Does a stack of four dielectric layers reflect at every angle up to 90°?

An infinite stack of period 1 has thicknesses d = 0.3, 0.4, 0.1 and 0.2 and permittivities ε = 20, 5, 4 and 2.5. Let ν be the period over the vacuum wavelength, and λ = (2πν)². Light that has angle θ in vacuum obeys −(p u′)′ = λ w u, with p = 1 and w = ε − sin²θ for TE waves, or p = 1/ε and w = 1 − sin²θ/ε for TM waves. The first gap runs from ν₁ to ν₂. Is any frequency in it for both polarizations and all θ ≤ 90°?

Bounds are rounded outwards (lower ones down, upper ones up). Percentages come from the printed numbers.

As θ grows w falls, so by min–max every edge rises, and only ν₂ at 0° and ν₁ at 90° matter. At 0° the two polarizations have the same bands, so start there with TE. The edges are the two lowest antiperiodic eigenvalues λⱼ = 1/xⱼ, and by Hadamard's theorem the period's transfer matrix has (2 + tr T)/4 = Π(1 − λxⱼ). A layer with r = d/p, m = wd and φ² = λrm multiplies (u, pu′) by [[cos φ, r sin φ/φ], [−λm sin φ/φ, cos φ]]. The running product T is a power series with exact rational coefficients, shown here cut short and rounded:

through layer | r | m | T₁₁ | T₁₂ | T₂₁ | T₂₂
1 | 0.3 | 6 | 1 − 0.9λ + 0.135λ² | 0.3 − 0.09λ | −6λ + 1.8λ² | 1 − 0.9λ + 0.135λ²
2 | 0.4 | 2 | 1 − 3.7λ + 1.5617λ² | 0.7 − 0.62333λ | −8λ + 6.2667λ² | 1 − 1.9λ + 0.78167λ²
3 | 0.1 | 0.4 | 1 − 4.52λ + 2.2677λ² | 0.8 − 0.828λ | −8.4λ + 7.9093λ² | 1 − 2.2λ + 1.0709λ²
4 | 0.2 | 0.5 | 1 − 6.25λ + 4.1040λ² | 1 − 1.3113λ | −8.9λ + 10.598λ² | 1 − 2.65λ + 1.6020λ²

The full, unrounded product has
(2 + tr T)/4 ≈ 1 − 2.225 λ + 1.42651 λ² − 0.363589 λ³ + 0.0494309 λ⁴ − 0.00417175 λ⁵ + …

The xⱼ are the Green's operator's eigenvalues, all positive, and Newton's identities give its traces sₙ = Σ xⱼⁿ:
s₁ = Σr Σm/4 = 1×8.9/4 = 2.225
s₂ ≈ 2.225 s₁ − 1.42651 × 2 ≈ 2.09761
s₃ ≈ 2.225 s₂ − 1.42651 s₁ + 0.363589 × 3 ≈ 2.58396
s₄ ≈ 2.225 s₃ − 1.42651 s₂ + 0.363589 s₁ − 0.0494309 × 4 ≈ 3.36831
s₅ ≈ 2.225 s₄ − 1.42651 s₃ + 0.363589 s₂ − 0.0494309 s₁ + 0.00417175 × 5 ≈ 4.48199

Since x₁ ≤ s₁, ν₁ ≥ 0.106 (Lyapunov, Krein). The ratio sₙ/sₙ₋₁ bounds x₁ from below, being a weighted mean of the xⱼ. Likewise the roots of (s₃ − xs₂)(s₅ − xs₄) = (s₄ − xs₃)² are Ritz values, and bound x₁ and x₂ from below. From these s₂ to s₅, x² − 1.7961x + 0.60679 ≈ 0, so x₁ ≥ 1.3449 and x₂ ≥ 0.451. Each leaves less of s₅ for the other: x₁⁵ + x₂⁵ ≤ s₅, with x₂ ≤ x₁, gives x₁ ≤ 1.3488 and x₂ ≤ 0.607. The exact traces confirm all four. Without rounding, in terms of ν = 1/(2π√x), and ending at other traces, against a true gap of about 0.08532 (uncertified, from the roots of 2 + tr T):

last trace | ν₁ | ν₂ | share of the gap proved
1 | ≥ 0.106 | ≥ 0.150 | none
2 | [0.132, 0.164] | ≥ 0.157 | none
3 | [0.1358, 0.1434] | ≥ 0.168 | 28.8%
4 | [0.1367, 0.1386] | [0.182, 0.341] | 50.9%
5 | [0.13704, 0.13724] | [0.204, 0.237] | 78.2%
6 | [0.137088, 0.137104] | [0.2177, 0.2249] | 94.5%
7 | [0.1370927, 0.1370938] | [0.2214, 0.2229] | 98.8%
8 | [0.1370929, 0.1370931] | [0.22222, 0.22250] | 99.8%
9 | [0.1370930, 0.1370931] | [0.222376, 0.222431] | 99.96%

For TM at 90°:

through layer | r | m | T₁₁ | T₁₂ | T₂₁ | T₂₂
1 | 6 | 0.285 | 1 − 0.855λ + 0.12184λ² | 6 − 1.71λ | −0.285λ + 0.081225λ² | 1 − 0.855λ + 0.12184λ²
2 | 2 | 0.32 | 1 − 1.745λ + 0.63575λ² | 8 − 5.5533λ | −0.605λ + 0.48016λ² | 1 − 3.095λ + 1.1645λ²
3 | 0.4 | 0.075 | 1 − 2.002λ + 0.85524λ² | 8.4 − 6.9133λ | −0.68λ + 0.62048λ² | 1 − 3.71λ + 1.6305λ²
4 | 0.5 | 0.12 | 1 − 2.372λ + 1.2291λ² | 8.9 − 9.0253λ | −0.8λ + 0.88232λ² | 1 − 4.748λ + 2.5816λ²

The full, unrounded product has
(2 + tr T)/4 ≈ 1 − 1.78 λ + 0.9526721 λ² − 0.2035396 λ³ + 0.02325226 λ⁴ − 0.001650953 λ⁵ + …

s₁ = Σr Σm/4 = 8.9×0.8/4 = 1.78
s₂ ≈ 1.78 s₁ − 0.9526721 × 2 ≈ 1.263056
s₃ ≈ 1.78 s₂ − 0.9526721 s₁ + 0.2035396 × 3 ≈ 1.163102
s₄ ≈ 1.78 s₃ − 0.9526721 s₂ + 0.2035396 s₁ − 0.02325226 × 4 ≈ 1.136335
s₅ ≈ 1.78 s₄ − 0.9526721 s₃ + 0.2035396 s₂ − 0.02325226 s₁ + 0.001650953 × 5 ≈ 1.138569

From these s₂ to s₅, x² − 1.41183x + 0.400428 ≈ 0, so x₁ ≥ 1.0187 and x₂ ≥ 0.393. Then x₁ ≤ 1.0246 and x₂ ≤ 0.530. The exact traces confirm all four. Without rounding, in terms of ν = 1/(2π√x), and ending at other traces, against a true gap of about 0.07954:

last trace | ν₁ | ν₂ | share of the gap proved
1 | ≥ 0.119 | ≥ 0.168 | none
2 | [0.150, 0.189] | ≥ 0.178 | none
3 | [0.155, 0.166] | ≥ 0.186 | 25.1%
4 | [0.1566, 0.1600] | [0.197, 0.381] | 46.5%
5 | [0.15723, 0.15769] | [0.219, 0.254] | 77.1%
6 | [0.157351, 0.157389] | [0.2323, 0.2396] | 94.2%
7 | [0.1573628, 0.1573657] | [0.2360, 0.2374] | 98.9%
8 | [0.1573636, 0.1573640] | [0.23674, 0.23698] | 99.8%
9 | [0.1573637, 0.1573638] | [0.236874, 0.236916] | 99.96%

So ν₁ at 90° lies in [0.1573637, 0.1573638] for TM, and nine traces likewise put it in [0.14236, 0.14237] for TE, against [0.222376, 0.222431] for ν₂ at 0°. Hence 0.1573638 < ν < 0.222376 is in the gap throughout, which is 76% of the gap proved at 0°.